Ising model on the honeycomb lattice, with J₁, J₃, J₅ and J₆

The infinite honeycomb lattice consists of the integer points (x, y) with x − y not divisible by 3, with metric R² = x² + xy + y². Each site has a spin σ = ±1, and H = Σ J σᵢσⱼ, counting each pair once, with couplings labelled by symmetry class.

class | R² | example | pairs per site
1 | 1 | (1,0) to (0,1) | 3/2
3 | 4 | (−1,0) to (1,0) | 3/2
5 | 9 | (−2,0) to (1,0) | 3
6 | 12 | (−2,0) to (0,2) | 3

Bound the ground-state energy per site, E₀, for (J₁, J₃, J₅, J₆) = (−10, 11, 8, 4), (3, 1, −3, 2), (5, −2, −1, 1) and (−20, 11, −7, 7).

With spatial averages C = ⟨σᵢσⱼ⟩, the energy per site is E = (3/2)J₁C₁ + (3/2)J₃C₃ + 3J₅C₅ + 3J₆C₆. An inequality that holds in every state of a small cluster can be averaged over all the cluster's symmetry images. That makes it a linear constraint on these moments in any configuration, periodic or not. Below, a, b, c, … are the values on a cluster's sites, in order, and brackets give the classes of their pairs. Each step adds a constraint that the last optimum violates, and minimizes E again. The steps were picked from a wider search, with the final certificate known.

For (−10, 11, 8, 4), E = −15C₁ + (33/2)C₃ + 24C₅ + 12C₆. Term by term, E ≥ −135/2 at the moments (C₁, C₃, C₅, C₆) = (1, −1, −1, −1).
On the triangle a (−1,0), b (1,0), c (1,2) [ab, bc in class 3; ac in 6], ⟨(a+b+c)²⟩ = 3 + 4C₃ + 2C₆ ≥ 1, as the sum is odd, so L₁ = 1 + 2C₃ + C₆ ≥ 0. It was −2 at the last optimum; now linear programming gives E ≥ −51 at (1, 0, −1, −1).
On the equilateral triangle a (0,1), b (3,1), c (0,4) [all pairs in class 5], (a+b+c)² ≥ 1 gives L₂ = 1 + 3C₅ ≥ 0. It was −2; now E ≥ −35 at (1, 0, −1/3, −1).
On (2,−2), (−2,0), (0,2) [all pairs in class 6], (a+b+c)² ≥ 1 gives L₃ = 1 + 3C₆ ≥ 0. It was −2; now E ≥ −65/2 at (1, −1/3, −1/3, −1/3).
On a (0,2), b (2,0), c (1,0), d (0,1) [bc, cd, da in 1; ab in 3], one of a ≠ b, b = c, c = d, d = a must fail. Their failure rates obey (1 + C₃)/2 + 3(1 − C₁)/2 ≥ 1, or L₄ = 2 − 3C₁ + C₃ ≥ 0. It was −4/3; now E ≥ −155/6 at (5/9, −1/3, −1/3, −1/3).
On a (−1,0), b (1,0), c (0,1), d (−3,2), e (0,2) [bc, ce in 1; ac, be in a further class 2, with R² = 3; ab, ad in 3; ae, cd in a further class 4, with R² = 7; de in 5; bd in 6], ⟨(a+b−c+d+e)²⟩ = 5 − 4C₁ + 4C₃ + 2C₅ + 2C₆ ≥ 1, so L₅ = 2 − 2C₁ + 2C₃ + C₅ + C₆ ≥ 0. It was −4/9; now E ≥ −45/2 at (1/3, −1/3, −1/3, −1/3).
The certificate is E + 45/2 = (3/4)L₁ + (11/2)L₂ + (5/4)L₃ + (15/2)L₅, in which no term is negative. From above, a search of periodic cells suggests σ = −1 only where 4x − y ≡ 1, 2, 4, 5, 7, 8, 11, 22 mod 24 (16-site cell). Per cell 8 of 24, 16 of 24, 32 of 48 and 32 of 48 pairs are antiparallel, which matches the optimum, so E₀ = −45/2.
Relative to the ordering energy (a uniformly random configuration’s energy minus this one’s), 45/2, the gap went 200%, 127%, 56%, 44%, 15%, 0, and dropping one constraint reopens it to 4.4% (L₁), 49% (L₂), 11% (L₃) or 15% (L₅). For general couplings the multipliers are (3J₁ + 3J₃)/4 on L₁, (J₁ + 4J₅)/4 on L₂, (4J₆ − J₃)/4 on L₃ and −3J₁/4 on L₅. Varying J₃ alone, the proof holds for 10 ≤ J₃ ≤ 16. Below 10 the structure is beaten by σ = −1 only where x − y ≡ 1, 2, 4, 5 mod 12 (8-site cell), with moments (2/3, 0, −1/3, −1/3). Above 16 it is beaten by σ = −1 only where x − y ≡ 1, 2 mod 6 (4-site cell), with moments (1/3, −1, −1/3, 1).

For (3, 1, −3, 2), E = (9/2)C₁ + (3/2)C₃ − 9C₅ + 6C₆. With L₁ to L₅, E ≥ −16 at (−1, −1/3, 1, −1/3).
On (−1,0), (1,0), (2,0) [bc in 1; ab in 3; ac in 5], (b+c−a)² ≥ 1 gives L₆ = 1 + C₁ − C₃ − C₅ ≥ 0. It was −2/3; now E ≥ −13 at (−1/3, −1/3, 1, −1/3).
On a (1,−1), b (−1,0), c (1,0), d (2,0), e (0,1), f (−2,2), g (0,2) [ac, cd, ce, eg in 1; ab, ad, ae, be, bf, cg, de, ef in 2; bc, dg, fg in 3; ag, bg, cf in 4; af, bd in 5; df in 6], ⟨(c+2d+e+2f+g−a−b)²⟩ = 13 + 6C₁ + 6C₃ − 8C₅ + 8C₆ ≥ 1, so L₇ = 6 + 3C₁ + 3C₃ − 4C₅ + 4C₆ ≥ 0. It was −4/3; now E ≥ −35/3 at (−1/9, −1/9, 1, −1/3).
The certificate is E + 35/3 = (2/3)L₃ + (3/2)L₆ + L₇ + (7/2)(1 − C₅). Take σ = −1 only at (1,0), (2,0), (0,1), with periods (3,0), (0,3) (6-site √3×√3 cell). Per cell 5 of 9, 5 of 9, 0 of 18 and 12 of 18 pairs are antiparallel, which matches the optimum, so E₀ = −35/3.
Relative to the ordering energy, 35/3, the gap went 37%, 11%, 0, and dropping one constraint reopens it to 11% (L₃), 23% (L₆) or 11% (L₇). The simpler choice of σ = −1 only where x − y ≡ 1 mod 3 (2-site cell) has moments (−1, −1, 1, 1), so the certificate's nonzero term is L₃ = 4, and it lies (2/3)·4 = 8/3 above the lower bound.

For (5, −2, −1, 1), E = (15/2)C₁ − 3C₃ − 3C₅ + 3C₆. With L₁ to L₇, E ≥ −17/2 at (−1, 1/3, −1/3, −1/3).
On the sites of L₄, one of a = b, b ≠ c, c ≠ d, d ≠ a must fail. Their failure rates obey (1 − C₃)/2 + 3(1 + C₁)/2 ≥ 1, or L₈ = 2 + 3C₁ − C₃ ≥ 0. It was −4/3; now E ≥ −73/10 at (−11/15, −1/5, 7/15, −1/3).
On a (1,0), b (4,0), c (0,2), d (0,1) [cd, da in 1; ab in 5; bc in 6], one of a = b, b ≠ c, c ≠ d, d ≠ a must fail. Their failure rates obey (1 − C₅)/2 + (1 + C₆)/2 + 2(1 + C₁)/2 ≥ 1, or L₉ = 2 + 2C₁ − C₅ + C₆ ≥ 0. It was −4/15; now E ≥ −7 at (−2/3, 0, 1/3, −1/3).
On a (1,−1), b (−1,0), c (1,0), d (2,0), e (0,1), f (1,2) [ac, cd, ce in 1; ab, ad, ae, be, de, df, ef in 2; bc, cf in 3; af, bd in 5; bf in 6], ⟨(2a−b+2c+d+e−f)²⟩ = 12 + 16C₁ − 8C₃ − 6C₅ + 2C₆, so L₁₀ = 6 + 8C₁ − 4C₃ − 3C₅ + C₆ ≥ 0. It was −2/3; now E ≥ −13/2 at (−11/15, −1/5, 1/5, −1/3).
On a (3,−2), b (1,−1), c (−1,0), d (1,0), e (2,0), f (0,1), g (1,2), add these lines, whose means follow the arrows:
  3(bd + de + df) → 9C₁
  −(ad + cd + dg) → −3C₃
  −(af + bg + ce) → −3C₅
  ac + ag + cg → 3C₆
  2(be + bf + ef) − (ab + ae + bc + cf + eg + fg) → 0, in class 2
Over 2⁷ states the least sum is −6, so L₁₁ = 2 + 3C₁ − C₃ − C₅ + C₆ ≥ 0. It was −8/15; now E ≥ −11/2 at (−1/3, 1, −1/3, −1/3).
The certificate is E + 11/2 = (1/4)L₃ + (3/4)L₆ + (9/4)L₁₁. Take σ = −1 only where 4x − y ≡ 1, 2, 4, 11 mod 12 (8-site cell). Per cell 8 of 12, 4 of 12, 8 of 24 and 16 of 24 pairs are antiparallel, and the moments are (−1/3, 1/3, 1/3, −1/3), so E₀ = −11/2.
Relative to the ordering energy, 11/2, the gap went 55%, 33%, 27%, 18%, 0, and dropping one constraint reopens it to 9.1% (L₃), 9.1% (L₆) or 18% (L₁₁). The simpler choice of σ = −1 only where x − y ≡ 1 mod 3 (2-site cell) has moments (−1, −1, 1, 1), so the certificate's nonzero term is L₃ = 4, and it lies (1/4)·4 = 1 above the lower bound.

For (−20, 11, −7, 7), E = −30C₁ + (33/2)C₃ − 21C₅ + 21C₆. With L₁ to L₁₁, E ≥ −301/6 at (5/9, −1/3, 1, −1/3).
On the sites of L₆, (a+b−c)² ≥ 1 gives L₁₂ = 1 − C₁ + C₃ − C₅ ≥ 0. It was −8/9; now E ≥ −83/2 at (1, 1, 1, −1/3).
On the sites of L₁, (a−b+c)² ≥ 1 gives L₁₃ = 1 − 2C₃ + C₆ ≥ 0. It was −4/3; now E ≥ −73/2 at (7/9, 1/3, 5/9, −1/3).
On a (−2,0), b (1,0), c (0,1), d (0,2) [bc, cd in 1; ab in 5; da in 6], one of a = b, b = c, c = d, d ≠ a must fail. Their failure rates obey (1 − C₅)/2 + 2(1 − C₁)/2 + (1 + C₆)/2 ≥ 1, or L₁₄ = 2 − 2C₁ − C₅ + C₆ ≥ 0. It was −4/9; now E ≥ −34 at (2/3, 0, 1/3, −1/3).
On the sites of L₁₀, ⟨(b+2c+f−2a−d−e)²⟩ = 12 − 16C₁ + 8C₃ − 6C₅ + 2C₆, so L₁₅ = 6 − 8C₁ + 4C₃ − 3C₅ + C₆ ≥ 0. It was −2/3; now E ≥ −67/2 at (5/9, 1/9, 5/9, −1/3).
On a (1,0), b (2,0), c (4,0), d (0,1), e (3,1) [ab, ad, ce in 1; bd, be in 2; bc in 3; ae in 4; ac, de in 5; cd in a further class 7, with R² = 13], ⟨(b+c+d−a−e)²⟩ = 5 − 6C₁ + 2C₃ − 4C₅ + 2C₄ + 2C₇ ≥ 1, so 2 − 3C₁ + C₃ − 2C₅ + C₄ + C₇ ≥ 0. On a (3,−2), b (0,−1), c (−1,0), d (2,1), e (1,2) [bc, de in 1; ab, ad in 4; ac, ae, bd, ce in 6; be, cd in 7], ⟨(a−b+c−d+e)²⟩ = 5 − 4C₁ + 8C₆ − 4C₄ − 4C₇ ≥ 1, so 1 − C₁ + 2C₆ − C₄ − C₇ ≥ 0. Adding these two cancels C₄ and C₇ and leaves L₁₆ = 3 − 4C₁ + C₃ − 2C₅ + 2C₆ ≥ 0. It was −8/9; now E ≥ −59/2 at (1/3, −1/3, 1/3, −1/3).
The certificate is E + 59/2 = 4L₃ + 12L₁₂ + (9/2)L₁₆. Take σ = −1 only where x ≡ 0 mod 3 (6-site √3×√3 cell). Per cell 4 of 9, 4 of 9, 0 of 18 and 12 of 18 pairs are antiparallel, and the moments are (1/9, 1/9, 1, −1/3), so E₀ = −59/2.
Relative to the ordering energy, 59/2, the gap went 70%, 41%, 24%, 15%, 14%, 0, and dropping one constraint reopens it to 10% (L₃), 13% (L₁₂) or 14% (L₁₆). The simpler choice of σ = +1 everywhere has moments (1, 1, 1, 1), so the certificate's nonzero term is L₃ = 4, and it lies 4·4 = 16 above the lower bound.

The searches whose results were kept took 0.9 s.